Proving Temple's hypothesis for ¹A₁′, ³A₂″ and ³E′ in two electrons on six charges 3/4 (triangular prism, R = 2.5 bohr)

Two electrons move in the continuum around fixed point charges: a right triangular prism with every edge R has X(1), X(2) and X(3) at its base, and X(4), X(5) and X(6) above them in that order, where R = 2.5. In atomic units Ĥ = h₁ + h₂ + 1/r₁₂, with h = −∇²/2 − (3/4)/r_X(1) − (3/4)/r_X(2) − (3/4)/r_X(3) − (3/4)/r_X(4) − (3/4)/r_X(5) − (3/4)/r_X(6). Energies omit the Coulomb energy among the centres, 9·(9/16)/2.5 + 6·(9/16)/3.5355 ≈ 2.980. The point group is D3h, with X(1) at (1.44, 0, −1.25) and the others placed by symmetry. In each of the sectors ¹A₁′ (totally symmetric), ³A₂″ (transforming like z) and ³E′ (transforming like x), the levels are E₀ ≤ E₁ ≤ …, with each multiplet counted once. How much repulsion must a bound on E₁ keep for Temple's inequality to bound E₀?

Bounds are rounded outwards (lower ones and ρ down, upper ones up). Gaps and widths come from the printed numbers, and the gaps are rounded up.

For a normalized ψ of K symmetrized correlated Gaussians, λ = ⟨Ĥ⟩ is an upper bound and r = (Ĥ − λ)ψ is the residual. If λ < ρ ≤ E₁, then (Ĥ − E₀)(Ĥ − ρ) ≥ 0, which gives Temple's E₀ ≥ λ − ‖r‖²/(ρ − λ). Even with half its kinetic energy, h is certified to stay above −2.2. So with T the electrons' kinetic energy and any s > 0, Ĥ + c ≥ (T + s)/2 for c = 4.4 + s/2. Dividing the product by Ĥ + c discounts the residual's short wavelengths, and gives the weighted bound E₀ ≥ λ − μ(ρ + c)/(ρ − λ) for a certified μ ≥ 2⟨r|(T + s)⁻¹|r⟩. Both norms are rounded up far enough to cover the rounding of λ.

The states of h below −0.52 are counted by the eigenvalues above 1 of its Birman–Schwinger kernel. Expanding that in 1224 Sturmians, with a bound on the rest, shows that eigenvalue number 27 is at most 0.951, so there are only 26: 6×a₁′ + 3×a₂″ + 5×e′ + 3×e″ + a₂′. Gaussian orbitals |i⟩ approximate those, and 2×a₁′ + e′ more, marked °, allow for correlation. Bounds on their residuals prove h ≥ Σ eᵢ|i⟩⟨i| − 0.52(1 − P), where P projects on all 30. These are the main ones used below, with their radius about the centre of charge and their e:

orbital | √⟨r²⟩ | e
1a₁′ | 1.85 | −1.8942
1a₂″ | 2.29 | −1.5242
1e′ | 2.35 | −1.4416
1e″ | 2.78 | −1.0996
2a₁′ | 3.4 | −0.9979
3a₁′ | 3.3 | −0.9372
2e′ | 3.2 | −0.9255
2a₂″ | 4.5 | −0.7774
3e′ | 4.6 | −0.7477
3a₂″ | 4.3 | −0.6285
5e′ | 5.9 | −0.5432
6e′° | 4.6 | −0.2612

Without repulsion a configuration has its bare energy, the sum of its e. A state with an electron outside P is only known to lie above −1.8942 − 0.52 = −2.4142, a ceiling on every bound from these orbitals. Bazley's projection restores part of the repulsion: by Cauchy–Schwarz, 1/r₁₂ is at least the operator that is (Q r₁₂ Q)⁻¹ on a set Q of configurations and 0 elsewhere, so that replacement lowers every level. A bound is set either by an eigenvalue of the matrix inside Q or by something left outside. Q starts from the lowest two configurations. Each later step adds the lowest one outside if that holds the bound down, and otherwise the one that gains most at that step. The first few give a certificate: with their bare energies D on a diagonal and a rounded matrix M ≥ Q r₁₂ Q, completing squares in D + M⁻¹ − x leaves as many negative ones as there are eigenvalues below x. That is done with the exact M⁻¹ and shown rounded, without terms under 0.0005, and rounding M and x can leave it a little below the table's row for the same configurations. The conclusions use each table's last row, and not these short certificates. Each table also shows how far below λ the two bounds on E₀ fall with that ρ, rounded up.

¹A₁′ has 8·9/2 (a₁′⊗a₁′) + 3·4/2 (a₂″⊗a₂″) + 6·7/2 (e′⊗e′) + 3·4/2 (e″⊗e″) + 1·2/2 (a₂′⊗a₂′) = 70 configurations. With K = 64 (53 s), λ = −3.3260522, ‖r‖² = 0.00678, s = 0.5, c = 4.65 and μ = 8.65×10⁻⁶.

added to Q | its bare energy | ρ set by | ρ | ρ − λ | Temple gap | weighted gap
nothing |  | (1a₂″)² | −3.049 | 0.2770522 | 0.0245 | 0.0000500
(1a₁′)² | −1.8942 − 1.8942 = −3.7884 | (1a₂″)² | −3.049 | 0.2770522 | 0.0245 | 0.0000500
(1a₂″)² | −1.5242 − 1.5242 = −3.0484 | 1a₁′ 2a₁′ | −2.893 | 0.4330522 | 0.0157 | 0.0000351
1a₁′ 2a₁′ | −1.8942 − 0.9979 = −2.8921 | (1e′)² | −2.884 | 0.4420522 | 0.0154 | 0.0000346
(1e′)² | −1.4416 − 1.4416 = −2.8832 | 1a₁′ 3a₁′ | −2.832 | 0.4940522 | 0.0138 | 0.0000319
1a₁′ 3a₁′ | −1.8942 − 0.9372 = −2.8314 | Q's matrix | −2.708 | 0.6180522 | 0.0110 | 0.0000272
1a₂″ 2a₂″ | −1.5242 − 0.7774 = −2.3016 | Q's matrix | −2.701 | 0.6250522 | 0.0109 | 0.0000270
all 70 |  | Q's matrix | −2.689 | 0.6370522 | 0.0107 | 0.0000267

Dropping the repulsion already gives ρ > λ. For the first three, with x = −2.701:

rows of M | rows of M⁻¹, to four decimals | diagonal of D + M⁻¹ − x
2.43  −0.47  −0.61 | 0.4403  0.0588  0.0692 | −0.6471
−0.47  2.98  0.46 | 0.0588  0.3504  −0.0359 | 0.0030
−0.61  0.46  3.49 | 0.0692  −0.0359  0.3034 | 0.1123

The quadratic form is about −0.647(v₁ − 0.091v₂ − 0.107v₃)² + 0.120(v₃ − 0.248v₂)² + 0.0010v₂². Outside Q nothing is below (1e′)² at −2.8832, so E₁ ≥ −2.8832.

³A₂″ has 8·3 (a₁′⊗a₂″) + 6·3 (e′⊗e″) = 42 configurations. With K = 64 (51 s), λ = −3.0818443, ‖r‖² = 0.00837, s = 1, c = 4.9 and μ = 8.33×10⁻⁶.

added to Q | its bare energy | ρ set by | ρ | ρ − λ | Temple gap | weighted gap
nothing |  | 1a₁′ 2a₂″ | −2.672 | 0.4098443 | 0.0205 | 0.0000453
1a₁′ 1a₂″ | −1.8942 − 1.5242 = −3.4184 | 1a₁′ 2a₂″ | −2.672 | 0.4098443 | 0.0205 | 0.0000453
1a₁′ 2a₂″ | −1.8942 − 0.7774 = −2.6716 | 1e′ 1e″ | −2.542 | 0.5398443 | 0.0156 | 0.0000364
1e′ 1e″ | −1.4416 − 1.0996 = −2.5412 | 1a₁′ 3a₂″ | −2.523 | 0.5588443 | 0.0150 | 0.0000355
1a₁′ 3a₂″ | −1.8942 − 0.6285 = −2.5227 | 1a₂″ 2a₁′ | −2.523 | 0.5588443 | 0.0150 | 0.0000355
1a₂″ 2a₁′ | −1.5242 − 0.9979 = −2.5221 | 1a₂″ 3a₁′ | −2.462 | 0.6198443 | 0.0136 | 0.0000328
1a₂″ 3a₁′ | −1.5242 − 0.9372 = −2.4614 | Q's matrix | −2.448 | 0.6338443 | 0.0133 | 0.0000323
all 42 |  | Q's matrix | −2.442 | 0.6398443 | 0.0131 | 0.0000321

Dropping the repulsion already gives ρ > λ. For the first three, with x = −2.448:

rows of M | rows of M⁻¹, to four decimals | diagonal of D + M⁻¹ − x
3.21  −0.44  −0.43 | 0.3204  0.0299  0.0360 | −0.6500
−0.44  4.54  0.15 | 0.0299  0.2233  −0.0056 | −0.0003
−0.43  0.15  3.70 | 0.0360  −0.0056  0.2747 | 0.1815

The quadratic form is about −0.650(v₁ − 0.046v₂ − 0.055v₃)² + 0.183(v₃ − 0.021v₂)² + 0.0010v₂². Outside Q nothing is below 1a₁′ 3a₂″ at −2.5227, so E₁ ≥ −2.5227.

³E′ has 8·6 (a₁′⊗e′) + 3·3 (a₂″⊗e″) + 6·5/2 (e′⊗e′) + 6·1 (e′⊗a₂′) + 3·2/2 (e″⊗e″) = 81 configurations. With K = 64 (48 s), λ = −2.994067, ‖r‖² = 0.0152, s = 1, c = 4.9 and μ = 4.11×10⁻⁵.

added to Q | its bare energy | ρ set by | ρ | ρ − λ | Temple gap | weighted gap
nothing |  | 1a₁′ 2e′ | −2.820 | 0.174067 | 0.0874 | 0.000492
1a₁′ 1e′ | −1.8942 − 1.4416 = −3.3358 | 1a₁′ 2e′ | −2.820 | 0.174067 | 0.0874 | 0.000492
1a₁′ 2e′ | −1.8942 − 0.9255 = −2.8197 | 1a₁′ 3e′ | −2.642 | 0.352067 | 0.0432 | 0.000264
1a₁′ 3e′ | −1.8942 − 0.7477 = −2.6419 | 1a₂″ 1e″ | −2.624 | 0.370067 | 0.0411 | 0.000253
1a₂″ 1e″ | −1.5242 − 1.0996 = −2.6238 | Q's matrix | −2.535 | 0.459067 | 0.0332 | 0.000212
1a₁′ 5e′ | −1.8942 − 0.5432 = −2.4374 | Q's matrix | −2.532 | 0.462067 | 0.0329 | 0.000211
1a₁′ 6e′° | −1.8942 − 0.2612 = −2.1554 | Q's matrix | −2.530 | 0.464067 | 0.0328 | 0.000210
all 81 |  | Q's matrix | −2.522 | 0.472067 | 0.0322 | 0.000208

Dropping the repulsion already gives ρ > λ. For the first three, with x = −2.537:

rows of M | rows of M⁻¹, to four decimals | diagonal of D + M⁻¹ − x
3.17  −0.04  −0.46 | 0.3201  0.0028  0.0316 | −0.4787
−0.04  3.52  0.09 | 0.0028  0.2843  −0.0052 | 0.0016
−0.46  0.09  4.65 | 0.0316  −0.0052  0.2183 | 0.1134

The quadratic form is about −0.479(v₁ − 0.006v₂ − 0.066v₃)² + 0.115(v₃ − 0.044v₂)² + 0.0014v₂². Outside Q nothing is below 1a₂″ 1e″ at −2.6238, so E₁ ≥ −2.6238.

Below, E₀ is enclosed by λ and the smallest gap. Separate Ritz calculations bound E₁ from above. The width of E₀'s enclosure is given relative to the ionization energy (the ion's ground energy, from a separate trial function, less this level's upper bound: −1.894 + 3.326 = 1.432 for ¹A₁′, −1.894 + 3.081 = 1.187 for ³A₂″, −1.894 + 2.994 = 1.100 for ³E′).

sector | leading configurations of E₀ → E₁ (uncertified) | E₀ | width | E₁ | E₁ − E₀
¹A₁′ | (1a₁′)² (94%) → (1a₂″)² (73%) | [−3.3260789, −3.3260522] | 0.0019% | [−2.689, −2.673] | [0.637, 0.654]
³A₂″ | 1a₁′ 1a₂″ (98%) → 1a₁′ 2a₂″ (97%) | [−3.0818764, −3.0818443] | 0.0027% | [−2.442, −2.414] | [0.639, 0.668]
³E′ | 1a₁′ 1e′ (98%) → 1a₁′ 2e′ (94%) | [−2.994275, −2.994067] | 0.019% | [−2.522, −2.512] | [0.472, 0.483]

The second Ritz value of ψ's Gaussians, −2.666 in ¹A₁′, −2.410 in ³A₂″ and −2.397 in ³E′, is above E₁ and would be a false ρ. The lowest triplet is ³A₂″, as the same methods give ³E′ ≥ −2.994275, ³E″ ≥ −2.6678, ³A₁′ ≥ −2.6043 and at least −2.5602 in every other sector.